Raising a lower bound a few pairs of Majorana operators at a time: one C–O σ bond and one unpaired electron of the radical cation of propadienone with its C3–O bond stretched to 2.15 Å

C₃H₂O⁺, the radical cation of propadienone (SMILES C=C=C=O, with its heavy atoms numbered from the left), with its C3–O bond stretched from 1.13 to 2.15 Å. We keep 3 electrons in 3 localized ROHF/cc-pVDZ orbitals of the doublet, and freeze the other 24. Filled in the mean field: 1 = σ(C3–O). Half filled: 2 = p(O). Empty: 3 = σ*(C3–O).

Let a_p and b_p remove an up and a down electron from orbital p, and E_pq = a_p†a_q + b_p†b_q. Then H = Σ h_pq E_pq + ½ Σ (pq|rs) (E_pq E_rs − δ_qr E_ps) is defined by these rounded integrals, with h_pq = h_qp and (pq|rs) = (qp|rs) = (rs|pq). Any others are set to zero. That can drop small repulsion integrals. With that and the rounding, this H is only a model of the active space. Energies are in millihartree.
h11 = −1787, h22 = −1819, h33 = −1672, h13 = 146
(11|11) = 538, (11|22) = 429, (11|33) = 508, (22|22) = 857, (22|33) = 611, (33|33) = 608
(12|12) = 13, (13|13) = 186, (23|23) = 30
(11|13) = 50, (22|13) = −206, (33|13) = −90
(12|23) = −19

Number the spin orbitals so that c_p = a_p and c_(p+3) = b_p. Take the Majorana operators x_j = c_j† + c_j and w_j = c_j† − c_j, the second without its usual factor of i, to keep everything real. They all anticommute, and x_j† = x_j, w_j† = −w_j, x_j² = 1 and w_j² = −1. The occupation of spin orbital j is (1 − x_j w_j)/2. Then H is this sum:
−3343.75 + 340.25 x1w1 + 35.25 x1w3 − 35.25 w1x3 + 186 x2w2 + 178.5 x3w3 + 340.25 x4w4 + 35.25 x4w6 − 35.25 w4x6 + 186 x5w5 + 178.5 x6w6 + 104 x1w1x2w2 + 80.5 x1w1x3w3 + 134.5 x1w1x4w4 + 12.5 x1w1x4w6 − 12.5 x1w1w4x6 + 107.25 x1w1x5w5 + 127 x1w1x6w6 − 46.75 x1x2w2w3 + 3.25 x1w2x4w5 − 3.25 x1w2w4x5 − 4.75 x1w2x5w6 + 4.75 x1w2w5x6 + 12.5 x1w3x4w4 + 46.5 x1w3x4w6 − 46.5 x1w3w4x6 − 51.5 x1w3x5w5 − 22.5 x1w3x6w6 + 46.75 w1x2w2x3 − 3.25 w1x2x4w5 + 3.25 w1x2w4x5 + 4.75 w1x2x5w6 − 4.75 w1x2w5x6 − 12.5 w1x3x4w4 − 46.5 w1x3x4w6 + 46.5 w1x3w4x6 + 51.5 w1x3x5w5 + 22.5 w1x3x6w6 + 145.25 x2w2x3w3 + 107.25 x2w2x4w4 − 51.5 x2w2x4w6 + 51.5 x2w2w4x6 + 214.25 x2w2x5w5 + 152.75 x2w2x6w6 − 4.75 x2w3x4w5 + 4.75 x2w3w4x5 + 7.5 x2w3x5w6 − 7.5 x2w3w5x6 + 4.75 w2x3x4w5 − 4.75 w2x3w4x5 − 7.5 w2x3x5w6 + 7.5 w2x3w5x6 + 127 x3w3x4w4 − 22.5 x3w3x4w6 + 22.5 x3w3w4x6 + 152.75 x3w3x5w5 + 152 x3w3x6w6 + 104 x4w4x5w5 + 80.5 x4w4x6w6 − 46.75 x4x5w5w6 + 46.75 w4x5w5x6 + 145.25 x5w5x6w6

E₀ is the lowest energy of this finite-basis H for N↑ = 2 up and N↓ = 1 down electrons. ⟨H⟩ is linear in the moments, the expectation values of products of Majorana operators. As H is real, we can take the state to be real. Then products that are minus their own adjoint have moment zero, and so do those that change N↑ by an odd number. Minimizing ⟨H⟩ over all values of the moments that meet a chosen set of necessary conditions is a semidefinite program, and gives a lower bound (the moment or sum-of-squares hierarchy, or bootstrap).

The conditions that we impose are:
- Box bounds: every moment is within ±1.
- The square O†O has ⟨O†O⟩ ≥ 0 for every real combination O of the operators in a chosen basis, so that their moment matrix ⟨A†B⟩ is positive semidefinite. The basis can hold 1 and any product of two Majorana operators. The matrix has two blocks: mixed, for those that change N↑ by one, and same-spin, for the others. A moment enters the program when it first appears in H or in a condition, so a larger basis can bring new unknowns. So we test a candidate on the known part of its matrix, leaving out the operators whose products with it are new moments.
- Sum rules: ⟨(2N↑ − 4)P⟩ = ⟨(2N↓ − 2)P⟩ = 0 for every operator P that the basis can hold, where 2N↑ = 3 − x1w1 − x2w2 − x3w3 and 2N↓ = 3 − x4w4 − x5w5 − x6w6.

This H is small enough to diagonalize, so we do that first. To make a trial state, we take the main kets of the exact lowest state, and optimize and round their amplitudes. This trial state, which we don't normalize, gives an upper bound. Its kets give the occupations of the spin orbitals, whose creators stand in that order.
ψ = 20|110100⟩ + 6|011001⟩ + 3|011100⟩ + 3|101010⟩
Its energy is U ≈ −4070.489, and its correlation energy, counted from its first ket, is 60. By the gap we mean U minus the lower bound, and by a gain or loss a rise or fall of the lower bound. We also use E₀ to judge our progress and decide when to stop.

We start with these operators in the basis:
Block same-spin: all but x1x2, x1x3, w1w2, w1w3, x2x3, w2w3, x4x5, x4x6, w4w5, w4w6, x5x6 and w5w6
The bound is then −4225.9.

At each step we look for single operators or small groups that would rule out the current minimizer, and shortlist them, mainly by cheap estimates that use ψ. We try each candidate by solving again, and keep the one that raises the bound most per operator. Those that we show or work through are picked afterwards: the winner, and a sample that favours large gains and violations. Choices are made before rounding, and ties or very near ties are broken arbitrarily. Gains, losses and computed bounds follow from the rounded gaps, so a very small gain or loss shows as zero. Moments, matrix entries, weights and other diagnostics are each rounded from unrounded values, so they can disagree in the last digits, or show as zero when small. Numbers are computed in floating point unless they are called proved. Proved bounds are rounded outwards, and the windows between them come from the printed numbers, as do percentages. By the minimizer we mean the optimal moments, taken near their analytic centre if they aren't unique.

The dual solution is a certificate: it writes ⟨H⟩ as the bound plus nonnegative terms, such as weighted squares. A term's slack is its value in ψ, so the slacks add up to the gap and show where the bound, or ψ, falls short. In a tight certificate, an operator's square can therefore have a large weight only if the operator nearly annihilates ψ. A certificate's split into squares isn't unique, so squares that we quote in different places can come from different splits. If a square averages to −v at the minimizer, forcing it up to zero should raise the bound by about kv²/2, where k is its stiffness. A new operator often gains more than that, since it allows other squares too. One extra solve gives the stiffness of every square: 1/k = gᵀ(∇²Φ)⁻¹g, where g is the gradient of that average with respect to the independent moments, and Φ = −μ Σ log det is the interior-point solver's barrier, summed over the blocks and scalar inequalities, at the central path's point with μ = gap/200.

Step 1. The gap is 155.4. We try 23 candidates, and show 8.
(a) The minimizer has ⟨x1w3x4w6⟩ = −0.96 (−0.53 in ψ; coefficient 46.5 in ⟨H⟩, counting every term with this moment) and ⟨x6w6⟩ = 0.99 (0.84 in ψ). For O = x4w6 + 0.7 x1w3 − 0.7 x4x6,
⟨O†O⟩ = 1.98 + 1.4⟨x1w3x4w6⟩ − 1.4⟨x6w6⟩ = 1.98 − 1.34 − 1.39 = −0.75, against 0.062 in ψ.
Adding x4x6 would give the enlarged matrix the lowest eigenvalue −0.68, whose eigenvector's square has stiffness 670, which suggests a gain of 155. It gains 84.8.
(b) The minimizer has ⟨x4w4⟩ = −0.99 (−0.80 in ψ). For O = x4w6 + 0.7 x1w3 + 0.7 w4w6,
⟨O†O⟩ = 1.98 + 1.4⟨x1w3x4w6⟩ + 1.4⟨x4w4⟩ = 1.98 − 1.34 − 1.39 = −0.75, against 0.12 in ψ.
Adding w4w6 would give eigenvalue −0.68 and stiffness 670, so we expect 155. It gains 84.8.
Gains from other candidates: x1x3 → 84.6; w1w2 → 0.0; w1w3 → 84.6; x1x4, w3x6 and w3w6 → 38.9; x1x6, x1w6 and w3w4 → 38.9; x1w6, w1w6 and w3x4 → 38.9.
We keep x4x6. To see why x4x6 and x4w6 go together, note that x4x6|110100⟩ = x4w6|110100⟩. So this ket of ψ is annihilated by x4x6 − x4w6. Its square averages to 0.32 in ψ, against 1.0 for x4x6 alone. The new certificate has x4x6 in the square of x4w4 + 0.82 x1w1 − 0.73 x4x6 + 0.72 x4w6 + 0.45 x6w6 + …, with weight 53, and its cross terms with x4x6 supply all of the coefficient 35.25 of ⟨x4w6⟩ in ⟨H⟩.

Step 2. The gap is 70.6. We try 23 candidates, and show 7.
The off-diagonal moments that lower the minimizer's energy most, relative to ψ, are ⟨x1w3x4w6⟩ = −0.78 (−0.53 in ψ; coefficient 46.5 in ⟨H⟩), ⟨x1w3w4x6⟩ = 0.78 (0.53 in ψ; coefficient −46.5 in ⟨H⟩) and ⟨w1x3x4w6⟩ = 0.78 (0.53 in ψ; coefficient −46.5 in ⟨H⟩).
The minimizer has ⟨x2w3x4w5⟩ = 0.62 (0.26 in ψ; coefficient −4.75 in ⟨H⟩) and ⟨x5w5⟩ = 1. For O = x4w5 − 0.9 x4x5 − 0.5 x2w3,
⟨O†O⟩ = 2.06 − 1.8⟨x5w5⟩ − ⟨x2w3x4w5⟩ = 2.06 − 1.80 − 0.62 = −0.36, against 0.067 in ψ.
Adding x4x5 would give eigenvalue −0.32 and stiffness 47, so we expect 2.4. It gains 3.8.
Other candidates:
add | lowest eigenvector of the enlarged matrix | eigenvalue −v | eigenvector's square in ψ | k | kv²/2 | gain
x1x3 | 0.6 x1x3 − 0.5 x1w3 + 0.5 w1x3 − 0.3 x4w6 + … | −0.51 | 0.041 | 440 | 57 | 40.2
w1w3 | 0.6 w1w3 + 0.5 x1w3 − 0.5 w1x3 + 0.3 x4w6 + … | −0.51 | 0.041 | 440 | 57 | 40.2
w2w3 | 0.6 w2w3 + 0.4 x2w3 − 0.4 w2x3 + 0.3 x5w6 + … | −0.50 | 0.19 | 110 | 14 | 13.6
x1x4, x3w6, w3w6 | 0.7 w3w6 − 0.6 x3w6 + 0.4 x1x4 | −0.25 | 0.075 | 210 | 6.6 | 6.6
x1w4, w1w4, x3x6 | 0.7 w1w4 + 0.6 x1w4 + 0.4 x3x6 | −0.25 | 0.044 | 350 | 11 | 15.6
x1w4, x3x6, w3x6 | 0.7 w3x6 − 0.6 x3x6 + 0.4 x1w4 | −0.25 | 0.075 | 240 | 7.5 | 7.5
We keep x1x3. Note that x1x3|110100⟩ = −w1x3|110100⟩. So this ket of ψ is annihilated by x1x3 + w1x3. Its square averages to 0.40 in ψ, against 1.0 for x1x3 alone. The new certificate has x1x3 in the square of x1x3 + 0.93 w1x3 − 0.63 x4w4 − 0.62 x1w1 + …, with weight 44.

Step 3. The gap is 30.4. We try 22 candidates, and show 9.
Terms with most slack, taking at most one from each block: the square of x4w4 + 0.98 x1w1 − 0.71 x4x6 + 0.87 + … with weight 44 has 15.
Off the diagonal, the energy is lowered most by ⟨x1x2w2w3⟩ = −0.02 (−0.26 in ψ; coefficient −46.75 in ⟨H⟩), ⟨w1x2w2x3⟩ = 0.02 (0.26 in ψ; coefficient 46.75 in ⟨H⟩), ⟨x1w3⟩ = 0.02 (0.26 in ψ; coefficient 35.25 in ⟨H⟩) and ⟨w1x3⟩ = −0.02 (−0.26 in ψ; coefficient −35.25 in ⟨H⟩).
The minimizer has ⟨w2x3w5x6⟩ = −0.23 (0.00 in ψ; coefficient 7.5 in ⟨H⟩), ⟨x5w5⟩ = 1 (0.96 in ψ) and ⟨w2x3x4w5⟩ = −0.65 (−0.26 in ψ; coefficient 4.75 in ⟨H⟩). For O = x5x6 − w5x6 − 0.4 w2x3 − 0.2 x4w5,
⟨O†O⟩ = 2.2 − 2⟨x5w5⟩ + 0.8⟨w2x3w5x6⟩ + 0.16⟨w2x3x4w5⟩ = 2.200 − 2.000 − 0.184 − 0.104 = −0.088, against 0.24 in ψ.
Adding x5x6 would bring in the new moment ⟨x1x3x5x6⟩, and give eigenvalue −0.089 and stiffness 21, so we expect 0.1. It gains 0.3.
Other candidates:
add | eigenvector | −v | in ψ | k | kv²/2 | gain
w1w2 | 0.7 w1x2 + 0.5 w1w2 − 0.3 x1w2 − 0.2 x4w5 + … | −0.085 | 0.27 | 10 | <0.1 | 0.0
x2x3 | 0.5 x2x3 + 0.5 w2x3 − 0.3 x2w3 + 0.3 x4w5 + … | −0.44 | 0.15 | 92 | 8.9 | 9.0
w2w3 | 0.5 w2w3 + 0.5 x2w3 − 0.3 w2x3 − 0.3 x4w5 + … | −0.44 | 0.15 | 92 | 8.9 | 9.0
x4x5 | 0.5 x4x5 − 0.5 x4w5 + 0.3 w4x5 + 0.3 x2w3 + … | −0.44 | 0.14 | 100 | 10 | 8.2
w5w6 | 0.7 x5w6 − 0.5 w5w6 − 0.3 w5x6 + 0.2 x2w3 + … | −0.089 | 0.26 | 21 | 0.1 | 0.3
x2x5, x2w5, w3x4 | 0.7 x2w5 − 0.6 x2x5 − 0.4 w3x4 | −0.19 | 0.050 | 24 | 0.4 | 1.5
x2x5, w2x5, x3w4 | 0.7 w2x5 + 0.6 x2x5 − 0.4 x3w4 | −0.19 | 0.050 | 22 | 0.4 | 1.1
x2x5, w2x5, w3w4 | 0.7 x2x5 + 0.6 w2x5 − 0.4 w3w4 | −0.19 | 0.050 | 22 | 0.4 | 1.1
We keep x2x3. Note that x2x3|110100⟩ = −w2x3|110100⟩. So this ket of ψ is annihilated by x2x3 + w2x3. Its square averages to 0.079 in ψ, against 1.0 for x2x3 alone. The new certificate has x2x3 in the square of x2x3 − 0.78 x5w6 + 0.78 w5x6 + 0.77 w2x3 − 0.5 w1x2 + …, with weight 6.3, and its cross terms with x2x3 supply −6.3 of the coefficient −35.25 of ⟨w1x3⟩ in ⟨H⟩.

Step 4. The gap is 21.36. We try 14 candidates, and show 7.
Terms with most slack: the square of x4w4 + x1w1 − 0.67 x4x6 + 0.86 + … with weight 47 has 16.
Off the diagonal, the energy is lowered most by ⟨x1w3w4x6⟩ = 0.69 (0.53 in ψ; coefficient −46.5 in ⟨H⟩), ⟨x1x2w2w3⟩ = −0.11 (−0.26 in ψ; coefficient −46.75 in ⟨H⟩), ⟨w1x2w2x3⟩ = 0.11 (0.26 in ψ; coefficient 46.75 in ⟨H⟩) and ⟨x1w3⟩ = 0.11 (0.26 in ψ; coefficient 35.25 in ⟨H⟩).
The minimizer has ⟨w1x2w4x5⟩ = −0.38 (0.04 in ψ; coefficient 3.25 in ⟨H⟩), ⟨x1w2w4x5⟩ = 0.33 (−0.04 in ψ; coefficient −3.25 in ⟨H⟩), ⟨x5w5⟩ = 0.92 and ⟨x1w1x2w2⟩ = 0.58. For O = w4x5 − 0.8 w4w5 − 0.6 x1w2 + 0.6 w1x2,
⟨O†O⟩ = 2.36 − 1.6⟨x5w5⟩ − 1.2⟨x1w2w4x5⟩ + 1.2⟨w1x2w4x5⟩ − 0.72⟨x1w1x2w2⟩ = 2.36 − 1.47 − 0.40 − 0.46 − 0.42 = −0.39, against 0.37 in ψ.
Adding w4w5 would bring in the new moments ⟨x1x3w4w5⟩ and ⟨x2x3w4w5⟩, and give eigenvalue −0.28 and stiffness 10, so we expect 0.39. It gains 1.48.
Other candidates:
add | eigenvector | −v | in ψ | k | kv²/2 | gain
x1x2, w1w2 | 0.4 w1x2 + 0.4 x1x2 + 0.3 w1w2 + 0.3 x5w6 + … | −0.028 | 0.061 | 43 | 0.02 | 0.04
w1w3 | 0.6 x1w3 + 0.5 w1w3 − 0.5 w4x6 + 0.2 x4w4 + … | −0.10 | 0.066 | 330 | 1.7 | 2.03
x4x5 | 0.5 x4x5 − 0.5 x4w5 + 0.4 w1x2 − 0.4 x1w2 + … | −0.28 | 0.16 | 10 | 0.39 | 1.48
x5x6 | 0.5 w5x6 − 0.5 x1w2 + 0.5 w1x2 − 0.3 x5x6 + … | −0.019 | 0.44 | 3.3 | <0.01 | 0.01
x1w4, w3x6, w3w6 | 0.7 w3x6 − 0.5 w3w6 + 0.5 x1w4 | −0.052 | 0.018 | 360 | 0.49 | 0.40
x1x6, x1w6, w3w4 | 0.7 x1x6 − 0.5 x1w6 + 0.5 w3w4 | −0.052 | 0.018 | 360 | 0.49 | 0.40
We keep w1w3. Note that w1w3|110100⟩ = −x1w3|110100⟩. So this ket of ψ is annihilated by w1w3 + x1w3. Its square averages to 0.40 in ψ, against 1.0 for w1w3 alone. The new certificate has w1w3 in the square of x1w3 + 0.96 w1w3 + 0.69 x1x3 + 0.08 x3w3 + …, with weight 72, and its cross terms with w1w3 supply −12 of the coefficient −35.25 of ⟨w1x3⟩ in ⟨H⟩.

Step 5. The gap is 19.33. We try 22 candidates, and show 7.
The minimizer has ⟨x1w2x4w5⟩ = −0.30 (0.04 in ψ; coefficient 3.25 in ⟨H⟩) and ⟨x5w5⟩ = 0.979. For O = x1x5 − x1w5 − 0.3 w2x4,
⟨O†O⟩ = 2.09 − 2⟨x5w5⟩ + 0.6⟨x1w2x4w5⟩ = 2.090 − 1.958 − 0.180 = −0.048, against 0.19 in ψ.
Adding x1x5, x1w5 and w2x4 would give eigenvalue −0.025 and stiffness 13, so we expect less than 0.01. They gain 0.00.
Other candidates:
add | eigenvector | −v | in ψ | k | kv²/2 | gain
w1w2 | 0.7 w1x2 + 0.4 w1w2 − 0.3 x1w2 − 0.2 x4w5 + … | −0.045 | 0.33 | 5.9 | 0.01 | 0.08
x4x5 | 0.5 x4x5 − 0.5 x4w5 + 0.4 w1x2 − 0.4 x1w2 + … | −0.29 | 0.16 | 11 | 0.46 | 1.80
w4w5 | 0.5 w4w5 − 0.5 w4x5 − 0.4 w1x2 + 0.4 x1w2 + … | −0.29 | 0.16 | 11 | 0.46 | 1.80
w5w6 | 0.7 x5w6 − 0.5 w5w6 + 0.4 x1w2 − 0.4 w1x2 + … | −0.046 | 0.29 | 3.9 | <0.01 | 0.00
w1x5, w1w5, x2x4 | 0.7 w1w5 − 0.7 w1x5 + 0.2 x2x4 | −0.035 | 0.10 | 11 | 0.01 | 0.00
x2x5, x2w5, w3w4 | 0.7 x2x5 − 0.7 x2w5 − 0.2 w3w4 | −0.031 | 0.0051 | 47 | 0.02 | 0.01
We keep x4x5. Note that x4x5|110100⟩ = x4w5|110100⟩. So this ket of ψ is annihilated by x4x5 − x4w5. Its square averages to 0.079 in ψ, against 1.0 for x4x5 alone. The new certificate has x4x5 in the square of x4x5 − 0.95 x4w5 + 0.2 x5w6 − 0.2 w5x6 + …, with weight 15.

Step 6. The gap is 17.53. We try 7 candidates, and show 6.
(a) The minimizer has ⟨x2w3w5x6⟩ = 0.25 (0.00 in ψ; coefficient −7.5 in ⟨H⟩), ⟨x2w3x5w6⟩ = −0.25 (0.00 in ψ; coefficient 7.5 in ⟨H⟩), ⟨x2w2⟩ = −0.93 and ⟨x5w5x6w6⟩ = 0.72. For O = x2w3 + 0.8 w2w3 + 0.7 x5w6 − 0.7 w5x6,
⟨O†O⟩ = 2.62 + 1.6⟨x2w2⟩ + 1.4⟨x2w3x5w6⟩ − 1.4⟨x2w3w5x6⟩ − 0.98⟨x5w5x6w6⟩ = 2.62 − 1.49 − 0.35 − 0.35 − 0.71 = −0.28, against 0.30 in ψ.
Adding w2w3 would bring in the new moments ⟨w2w3x4x5⟩ and ⟨w2w3x4x6⟩, and give eigenvalue −0.12 and stiffness 41, so we expect 0.30. It gains 0.99.
(b) The minimizer has ⟨x1w3w4x6⟩ = 0.6533 (0.53 in ψ; coefficient −46.5 in ⟨H⟩) and ⟨x6w6⟩ = 0.7637. For O = w4x6 − 0.8 w4w6 − 0.65 x1w3,
⟨O†O⟩ = 2.0625 − 1.6⟨x6w6⟩ − 1.3⟨x1w3w4x6⟩ = 2.0625 − 1.2219 − 0.8493 = −0.0087, against 0.029 in ψ.
Adding w4w6 would bring in the new moments ⟨x1x3w4w6⟩, ⟨w1w3w4w6⟩ and ⟨x2x3w4w6⟩, and give eigenvalue −0.019 and stiffness 380, so we expect 0.07. It gains 0.29.
Gains from other candidates: x1x2 → 0.02; w4w5 → 0.44; x5x6 → 0.11; w5w6 → 0.12.
We keep w2w3.

Step 7. The gap is 16.54. We try 6 candidates, and show 5.
Gains from some candidates: w1w2 → 0.02; w4w5 → 0.35; w4w6 → 0.36; x5x6 → 0.07; w5w6 → 0.08.
A larger group can help where its members can't. So when progress is slow, we may also add many of a block's operators at once, and repeatedly drop those that the certificate needs least. Of the groups along the way that are small enough for one step (never over 14) and keep over 15% of the gain that the pruning starts with, we take the one that gains most per operator. Blocks that lack fewer than four operators are left out. A dash means that the operators added gain too little to be worth pruning, or that pruning left no such group.
block | missing operators | gain from all | group left by pruning | its gain | per operator
same-spin | 6 | 1.16 | w4w5, w4w6, w5w6 | 0.82 | 0.27
mixed | 36 | 16.42 | x1x5, x1w5, w1x5, w1w5, x3x4, x3w4, x3x5, x3w5, w3x4, w3w4, w3x5, w3w5 | 2.67 | 0.22
We keep w4w6.

Step 8. The gap is 16.18. We try 5 candidates.
add | eigenvector | −v | in ψ | k | kv²/2 | gain
x1x2 | 0.6 x1w2 − 0.5 w4x5 − 0.4 x4w5 + 0.3 x1x2 + … | −0.021 | 0.13 | 6.3 | <0.01 | 0.02
w1w2 | 0.6 w1x2 + 0.5 w4x5 + 0.4 x4w5 + 0.3 w1w2 + … | −0.021 | 0.13 | 6.3 | <0.01 | 0.02
w4w5 | 0.7 w4x5 − 0.5 w4w5 − 0.4 x1w2 + 0.4 w1x2 + … | −0.15 | 0.076 | 11 | 0.12 | 0.37
x5x6 | 0.5 x4x5 − 0.4 w5x6 + 0.4 w4x5 + 0.3 x5x6 + … | −0.010 | 0.044 | 25 | <0.01 | 0.10
w5w6 | 0.6 x4x5 + 0.4 x5w6 − 0.3 x4w5 − 0.3 w5w6 + … | −0.0094 | 0.035 | 34 | <0.01 | 0.10
We keep w4w5. The new certificate has w4w5 in the square of w4x5 − 0.99 w4w5 − 0.78 x4x5 + 0.77 x4w5 + …, with weight 39.

Step 9. The gap is 15.81. We try 4 candidates.
Terms with most slack: the square of x1w1 + 0.86 x4w4 + 0.65 x1w3 + 0.81 + … with weight 53 has 13.9.
Off the diagonal, the energy is lowered most by ⟨x1x2w2w3⟩ = −0.03 (−0.26 in ψ; coefficient −46.75 in ⟨H⟩), ⟨w1x2w2x3⟩ = 0.03 (0.26 in ψ; coefficient 46.75 in ⟨H⟩), ⟨x1w3⟩ = 0.03 (0.26 in ψ; coefficient 35.25 in ⟨H⟩) and ⟨w1x3⟩ = −0.03 (−0.26 in ψ; coefficient −35.25 in ⟨H⟩).
Gains from some candidates: x1x2 → 0.02; w1w2 → 0.02; x5x6 → 0.09; w5w6 → 0.09.
We again try pruning whole blocks.
block | missing operators | gain from all | group left by pruning | its gain | per operator
same-spin | 4 | 0.43 | x5x6, w5w6 | 0.34 | 0.17
mixed | 36 | 15.69 | x1w4, x1x5, x1w5, x1x6, x1w6, w1x5, w1w5, w1x6, w1w6, x3w4, x3x5, x3w5, w3x5, w3w5 | 10.02 | 0.72
We keep x1w4, x1x5, x1w5, x1x6, x1w6, w1x5, w1w5, w1x6, w1w6, x3w4, x3x5, x3w5, w3x5 and w3w5.

Step 10. The gap is 5.79. We try 22 candidates, and show 10.
Off the diagonal, the energy is lowered most by ⟨x1x2w2w3⟩ = −0.15 (−0.26 in ψ; coefficient −46.75 in ⟨H⟩), ⟨w1x2w2x3⟩ = 0.15 (0.26 in ψ; coefficient 46.75 in ⟨H⟩), ⟨x1w3⟩ = 0.15 (0.26 in ψ; coefficient 35.25 in ⟨H⟩) and ⟨w1x3⟩ = −0.15 (−0.26 in ψ; coefficient −35.25 in ⟨H⟩).
add | eigenvector | −v | in ψ | k | kv²/2 | gain
x1x2 | 0.7 x1w2 + 0.4 x1x2 − 0.4 x5w6 + 0.4 w5x6 + … | −0.051 | 0.0028 | 28 | 0.04 | 0.08
w1w2 | 0.7 w1x2 + 0.4 w1w2 + 0.4 x5w6 − 0.4 w5x6 + … | −0.051 | 0.0028 | 28 | 0.04 | 0.08
w5w6 | 0.7 x5w6 − 0.4 w5w6 − 0.4 x1w2 + 0.4 w1x2 + … | −0.045 | 0.0042 | 4.7 | <0.01 | 0.03
w1w4 | 0.6 w1x6 + 0.5 x1x6 + 0.4 x1w4 + 0.4 w1w4 + … | −0.072 | 0.012 | 1100 | 2.9 | 4.12
w1w4, x3x6 | 0.5 w1x6 + 0.5 w1w4 + 0.4 x1w4 + 0.4 x1x6 + … | −0.12 | 0.006 | 660 | 4.8 | 5.15
w1w4, x3x6, x3w6 | 0.5 w1x6 + 0.4 x3x6 + 0.4 w1w4 − 0.3 w1w6 + … | −0.14 | 0.003 | 540 | 5.3 | 5.18
x3x4 | 0.6 w1x6 − 0.5 w1w6 + 0.4 x1x6 − 0.2 x3x4 + … | −0.0092 | 0.0043 | 11000 | 0.47 | 0.44
x3x6, w3w6 | 0.5 w1x6 + 0.4 x3w4 + 0.4 x1x6 − 0.4 w1w6 + … | −0.051 | 0.015 | 2200 | 2.9 | 3.04
x3w6 | 0.6 w1x6 + 0.5 x3w4 + 0.4 x1x6 − 0.09 x3w6 + … | −0.0046 | 0.011 | 56000 | 0.59 | 0.31
w3x6, w3w6 | 0.5 w3x6 + 0.5 x1x6 − 0.4 w3w6 − 0.4 x1w6 + … | −0.075 | 0.0083 | 1000 | 2.8 | 4.41
We keep w1w4.

Step 11. The gap is 1.666. We try 23 candidates, and show 7.
add | eigenvector | −v | in ψ | k | kv²/2 | gain
x1x2 | 0.6 x1w2 + 0.4 x1x2 − 0.4 x5w6 + 0.4 w5x6 + … | −0.025 | 0.0019 | 37 | 0.012 | 0.039
x5x6 | 0.7 w5x6 − 0.4 x5x6 + 0.4 x1w2 − 0.4 w1x2 + … | −0.020 | 0.0018 | 2.5 | 0.001 | 0.016
x3x6 | 0.5 w1x6 + 0.4 w1w4 − 0.4 w1w6 + 0.2 x3x6 + … | −0.021 | 0.0041 | 3400 | 0.75 | 1.023
x3x6, x3w6 | 0.5 w1x6 + 0.5 x3x6 − 0.4 w1w6 − 0.4 x3w6 + … | −0.053 | 0.0026 | 570 | 0.80 | 1.057
w3x6 | 0.5 x1w4 + 0.5 x1x6 − 0.4 x1w6 + 0.2 w3x6 + … | −0.015 | 0.0039 | 6300 | 0.71 | 0.965
w3x6, w3w6 | 0.5 w3x6 + 0.5 x1x6 − 0.4 x1w6 − 0.4 w3w6 + … | −0.042 | 0.0041 | 880 | 0.78 | 0.999
w3w6 | 0.7 w1x6 − 0.4 w1w6 + 0.3 x1w4 + 0.1 w3w6 + … | −0.0033 | 0.0034 | 31000 | 0.17 | 0.357
We keep x3x6.

With 24 operators added, the bound is −4071.132 and the gap is 0.643. We stop here to keep the program small.

Gains from completing one block: same-spin → 0.265; mixed → 0.523.
Putting every allowed operator into the basis would leave a gap of 0.120.

To see which of the first 10 choices still matter, we take each out of the final basis in turn:
operators | gain when added | loss if removed now
x4x6 | 84.8 | 4.36
x1x3 | 40.2 | 2.98
x2x3 | 9.0 | 1.003
w1w3 | 2.03 | 0.567
x4x5 | 1.80 | 0.118
w2w3 | 0.99 | 1.003
w4w6 | 0.36 | 5.44
w4w5 | 0.37 | 0.118
x1w4, x1x5, x1w5, x1x6, x1w6, w1x5, w1w5, w1x6, w1w6, x3w4, x3x5, x3w5, w3x5, w3w5 | 10.02 | 15.17
w1w4 | 4.12 | 4.75

The sum-of-squares certificate for the conditions that we chose, rounded to rational numbers and verified in exact arithmetic, proves E₀ ≥ −4071.133. These are some of its main squares:
weight | operator | slack
146 | x2w3 + 0.99 w2w3 + 0.93 x2x3 + 0.93 w2x3 + … | 0.01
144 | x4w5 − x4x5 − 0.95 w4w5 + 0.95 w4x5 + … | 0.002
84 | w4x6 − 0.84 w4w6 + 0.81 w1x3 + 0.52 x1x3 + … | 0.14
28 | w1x6 + 0.91 w1w4 + 0.87 x1w4 + 0.71 x1x6 + … | 0.25
28 | x1x5 − x1w5 + w1x5 − w1w5 + … | 0
21 | w2x3 + 0.91 x2x3 − 0.43 w4x5 − 0.35 x5w6 + … | 0.24

With the trial state, we have proved −4071.133 ≤ E₀ ≤ −4070.488, a window of 0.645, or 1.1% of ψ's correlation energy. Our earlier diagonalization gave E₀ ≈ −4070.609, so the lower bound is off by 0.524 and the upper by 0.121.